Ground-state phase diagram of the hard-core lattice gas on the rectangular lattice

The infinite rectangular lattice consists of the integer points (x, y), with metric R² = x² + 2y². Each site has an occupation n = 0 or 1, and H = Σ V nᵢnⱼ − Σ μ nᵢ, counting each pair once, with couplings labelled by symmetry class. No two particles may form a pair of class 1, 2, 3, 4 or 5.

class | R² | example | pairs per site
1 | 1 | (0,0) to (1,0) | 1
2 | 2 | (0,0) to (0,1) | 1
3 | 3 | (0,0) to (1,1) | 2
4 | 4 | (0,0) to (2,0) | 1
5 | 6 | (0,0) to (2,1) | 2
6 | 8 | (0,0) to (0,2) | 1
7 | 9 | (0,0) to (1,2) | 2
8 | 11 | (0,0) to (3,1) | 2

Bound the ground-state energy per site, E₀, for all real V₆, V₇, V₈ and μ.

With spatial averages θ = ⟨n⟩ and P = ⟨nᵢnⱼ⟩, the energy per site is E = −μθ + V₆P₆ + 2V₇P₇ + 2V₈P₈. An inequality that holds in every state of a small cluster can be averaged over all the cluster's symmetry images. That makes it a linear constraint on these moments in any configuration, periodic or not. Below, a, b, c, … are the values on a cluster's sites, in order, and brackets give the classes of their pairs.

On the triangle a (0,0), b (3,1), c (0,2) [ac in class 6; ab, bc in 8], the integer N = a−b+c has ⟨N⟩ = θ and ⟨N²⟩ = 3θ + 2P₆ − 4P₈, so N(N−1) ≥ 0 gives L₁ = θ + P₆ − 2P₈ ≥ 0.
On the 4-site cluster a (−1,0), b (0,0), c (1,0), d (0,2) [ab, ac, bc excluded; bd in 6; ad, cd in 7], N = a+b+c−d has ⟨N⟩ = 2θ and ⟨N²⟩ = 4θ − 2P₆ − 4P₇, so N(N−1) ≥ 0 gives L₂ = θ − P₆ − 2P₇ ≥ 0.
On a (0,−1), b (1,−1), c (−1,0), d (0,0), e (1,0), f (2,0), g (3,0), k (0,1), l (1,1), add these lines, whose means follow the arrows:
  g − (a + b + c + d + e + f + k + l) → −7θ
  2ak + bl → 3P₆
  al + bk → 2P₇
  −(ag + gk) → −2P₈
  cf − dg → 0, in a further class 7′, with R² = 9
Over 20 allowed states the least sum is −1, so L₃ = 1 − 7θ + 3P₆ + 2P₇ − 2P₈ ≥ 0.
On a (−1,0), b (0,0), c (1,0), d (2,0), e (−1,1), f (0,1), g (1,1), k (2,1), l (0,2), m (1,2), add:
  −(b + c + e + f + g + k + l + m) → −8θ
  bl + cm → 2P₆
  al + bm + cl + dm → 4P₇
  ek − ad → 0, in class 7′
Over 25 allowed states the least sum is −1, so L₄ = 1 − 8θ + 2P₆ + 4P₇ ≥ 0.

These, with the obvious P₆ ≥ 0, P₇ ≥ 0 and P₈ ≥ 0, enclose a polytope with 7 vertices. As E is linear, its least value at a vertex bounds E₀ from below.

vertex | k with Lₖ = 0 | θ | P₆ | P₇ | P₈ | E
I | 1, 2 | 0 | 0 | 0 | 0 | 0
II | 1, 2, 3, 4 | 1/6 | 1/6 | 0 | 1/6 | (V₆ + 2V₈ − μ)/6
III | 2, 4 | 1/6 | 1/6 | 0 | 0 | (V₆ − μ)/6
IV | 2, 3, 4 | 1/6 | 0 | 1/12 | 0 | (V₇ − μ)/6
V | 1, 2, 3 | 1/7 | 0 | 1/14 | 1/14 | (V₇ + V₈ − μ)/7
VI | 1, 3, 4 | 1/8 | 0 | 0 | 1/16 | (V₈ − μ)/8
VII | 4 | 1/8 | 0 | 0 | 0 | −μ/8

Periodic structures realize these:
I: the empty lattice.
II: particles only where x + 3y ≡ 0 mod 6 (6-site cell).
III: particles only where 2x + 3y ≡ 0 mod 6 (6-site cell).
IV: particles only where 2x − y ≡ 0 mod 6 (6-site cell).
V: particles only where 2x − y ≡ 0 mod 7 (7-site cell).
VI: particles only where 3x − y ≡ 0 mod 8 (8-site cell).
VII: particles only at (0,0), with periods (2,2), (2,−2) (8-site cell).

As all 7 are realized, the bound is always exact. A realized vertex is a ground state wherever no adjacent vertex (in brackets) is lower, for example:
V: μ ≥ V₇ + V₈ (I), 7V₆ + 8V₈ ≥ 6V₇ + μ (II), V₇ ≥ 6V₈ + μ (IV), μ ≥ 8V₇ + V₈ (VI).
VI: μ ≥ V₈ (I), 4V₆ + 5V₈ ≥ μ (II), 4V₇ ≥ 3V₈ + μ (IV), 8V₇ + V₈ ≥ μ (V), V₈ ≤ 0 (VII).
VII: μ ≥ 0 (I), 4V₆ ≥ μ (III), 4V₇ ≥ μ (IV), V₈ ≥ 0 (VI).

The last table starts from the box in which each moment has its own range, and admits the Lₖ by cluster size. It counts the region's vertices and those that a structure realizes. The searches whose results were kept took 0.2 s, with candidate clusters and inequalities already listed.

inequalities | vertices | realized | relative volume
none | 16 | 1 | 46000
up to 3 sites | 14 | 1 | 23000
up to 4 sites | 7 | 1 | 1920
up to 9 sites | 7 | 5 | 1.43
up to 10 sites | 7 | 7 | 1.00